Second-order bounds on the electron repulsion of HOS⁻

HOS⁻ lies in the yz plane, with z pointing from O to S and H on the +y side. It has O–H = 0.96 Å, O–S = 1.82 Å and ∠HOS = 100°. Ĥ is the Coulomb Hamiltonian of 14 electrons (12 more are frozen) in 9 orbitals: 6a′² 7a′² 8a′² 2a″² 9a′² 10a′² 3a″² of Hartree–Fock (RHF) in aug-cc-pVDZ, and the 2 virtual combinations closest to the STO-3G space. Its rounded integrals define a finite-basis problem, not the continuum one. Energies are in Eh, with totals counted from E(RHF) = −472.968 Eh. The Fock levels are 6a′ −1.106 (77% on O), 7a′ −0.620 (81% on S), 8a′ −0.427 (71% on O), 2a″ −0.306 (90% on O), 9a′ −0.285 (63% on O), 10a′ −0.104 (96% on S), 3a″ −0.091 (89% on S), 11a′ 0.492 (69% on S) and 12a′ 0.793 (60% on H). Percentages are uncertified weights of orbitals on atoms and, below, of vectors in excitations i → a of the RHF determinant (only the largest are listed).

ψ is the lowest of 302 ¹A′ states (in Cs), and A is the electron repulsion, Σ1/r_ij over pairs of the 14 active electrons (in Eh). Operators are projected on these states. Enclose ⟨A⟩ in ψ with a width quadratic in the error of the trial states φ: the normalized Møller–Plesset wavefunctions through a given order. A sharp floor under the second level may be used. Bounds are rounded outwards. Widths are taken from the printed bounds; other table entries, intermediate steps and diagnostics use unrounded values.

As exceptions, shares of the width and ratios quoted in the text come from the printed numbers. The bound s on the sine of φ's angle to ψ is rounded up.

On the ¹A′ states, verified factorizations give A₋ = 31.8 ≤ A ≤ A₊ = 43.1. The second ¹A′ level (95% 10a′ → 11a′), rounded down, is β = 0.194. A verified Cholesky factorization of Ĥ − β plus a rank-one term proves that only ψ lies below it (this step needs the whole matrix, and is not timed below). Let E and a be the means in φ, r = (Ĥ − E)φ, σ = ‖r‖ and f = (A − a)φ. By Temple and Eckart, the sine of φ's angle to ψ is at most s = σ/√(σ² + (β − E)²).

For x ⊥ φ, subtracting [Ĥ, |x⟩⟨φ| − |φ⟩⟨x|] from A leaves ⟨A⟩ unchanged since ψ is an eigenstate (the hypervirial theorem). In φ, the mean becomes a′ = a − 2⟨r, x⟩ and the spread ρ = ‖f − Kx‖, where K is Ĥ − E projected off φ. Splitting ψ along and across φ then puts ⟨A⟩ between a′ ∓ 2sρ + s²(A∓ − a′ ∓ 2σ‖x‖), and solving Kx ≈ f removes the term linear in s.

Order 4 has E = −0.0523 and σ = 0.005825, so s = 0.005825/√(0.005825² + 0.2463²) ≈ 0.0237. It has a = 35.50481, ‖f‖ = 1.638 and ⟨r, f⟩ = 0.00115. On f, K has mean 1.0638 and root mean square 1.1097, so the best multiple is x = (1.0638/1.1097²) f = 0.864 f, with ρ = 1.638×√(1 − (1.0638/1.1097)²) ≈ 0.466. With x minimizing ρ among m vectors f, Kf, …:
m | ms | ρ | ‖x‖ | a′ | 2sρ | lower | upper
0 | – | 1.64 | 0 | 35.50481 | 0.0775 | 35.42 | 35.59
1 | 1 | 0.466 | 1.42 | 35.50282 | 0.0220 | 35.478 | 35.530
2 | 6 | 0.203 | 1.67 | 35.50207 | 0.00961 | 35.490 | 35.516
4 | 11 | 0.0599 | 1.78 | 35.50174 | 0.00283 | 35.496 | 35.509
8 | 16 | 0.00842 | 1.81 | 35.50161 | 0.000398 | 35.4991 | 35.5063
16 | 22 | 0.000101 | 1.81 | 35.50159 | 4.79×10⁻⁶ | 35.4995 | 35.5059

At m = 8 the bounds are 35.50161 − 0.000398 − 0.000559×(3.70 + 0.021) and 35.50161 + 0.000398 + 0.000559×(7.60 + 0.021). The two terms in ρ are then 11% of the width, against 91% at m = 0. The last x is 47% 9a′ → 11a′, 27% 8a′ → 12a′ and 5.2% 6a′ → 12a′, and its largest contributions to a′ − a are −0.0010 (9a′ → 11a′), −0.00052 (9a′² → 11a′²) and 0.00035 (7a′ → 11a′).

Diagonalization gives 35.50159, from which these errors are counted. Each row uses the first m within 15% of its best width (before clipping to A's range), and the last column divides its width by 0.157, the distance from RHF's 35.659 to the uncertified true 35.502 (A₋ or A₊ marks a bound no better than that):
φ | dimension | σ | s | error of a | of the last a′ | width at m = 0 | m used | lower | upper | relative width
RHF | 1 | 0.297 | 0.838 | 0.16 | −0.026 | 11 | 2 | A₋ | 43 | 71
order 1 | 76 | 0.0863 | 0.337 | 0.080 | −0.0031 | 3.6 | 4 | 34.9 | 36.5 | 10
order 2 | 302 | 0.0317 | 0.129 | 0.022 | −0.00011 | 1.1 | 8 | 35.43 | 35.64 | 1.3
order 3 | 302 | 0.0132 | 0.0536 | 0.0077 | −1.2×10⁻⁶ | 0.39 | 8 | 35.489 | 35.525 | 0.23
order 4 | 302 | 0.00583 | 0.0237 | 0.0032 | −4.2×10⁻⁷ | 0.17 | 8 | 35.4991 | 35.5063 | 0.046
order 6 | 302 | 0.00121 | 0.00492 | 0.00064 | −1.1×10⁻⁷ | 0.033 | 16 | 35.50150 | 35.50178 | 0.0018

From order 1 to order 6, s falls 68-fold, the plain width 110-fold and the corrected one 5700-fold. The RHF value, 35.659157, is first excluded by order 2, and order 6 proves that correlation in this space lowers ⟨A⟩ by 0.15737 to 0.15766 Eh.

Changing ∠HOS from 100°, with new orbitals, order 6 gives:
∠HOS | RHF | range | s | m | ρ | a′ | lower | upper
90° | 35.74 | [32, 43.2] | 0.0047 | 16 | 9.2×10⁻⁵ | 35.57933 | 35.57925 | 35.57950
120° | 35.56 | [31.5, 42.8] | 0.0060 | 16 | 0.00013 | 35.40426 | 35.40411 | 35.40453
140° | 35.53 | [31.4, 42.4] | 0.0081 | 16 | 0.00021 | 35.37433 | 35.37406 | 35.37479
160° | 35.54 | [31.3, 42.1] | 0.0095 | 16 | 0.00035 | 35.40616 | 35.40578 | 35.40677

So ⟨A⟩ is lower at 140° than at any other value shown.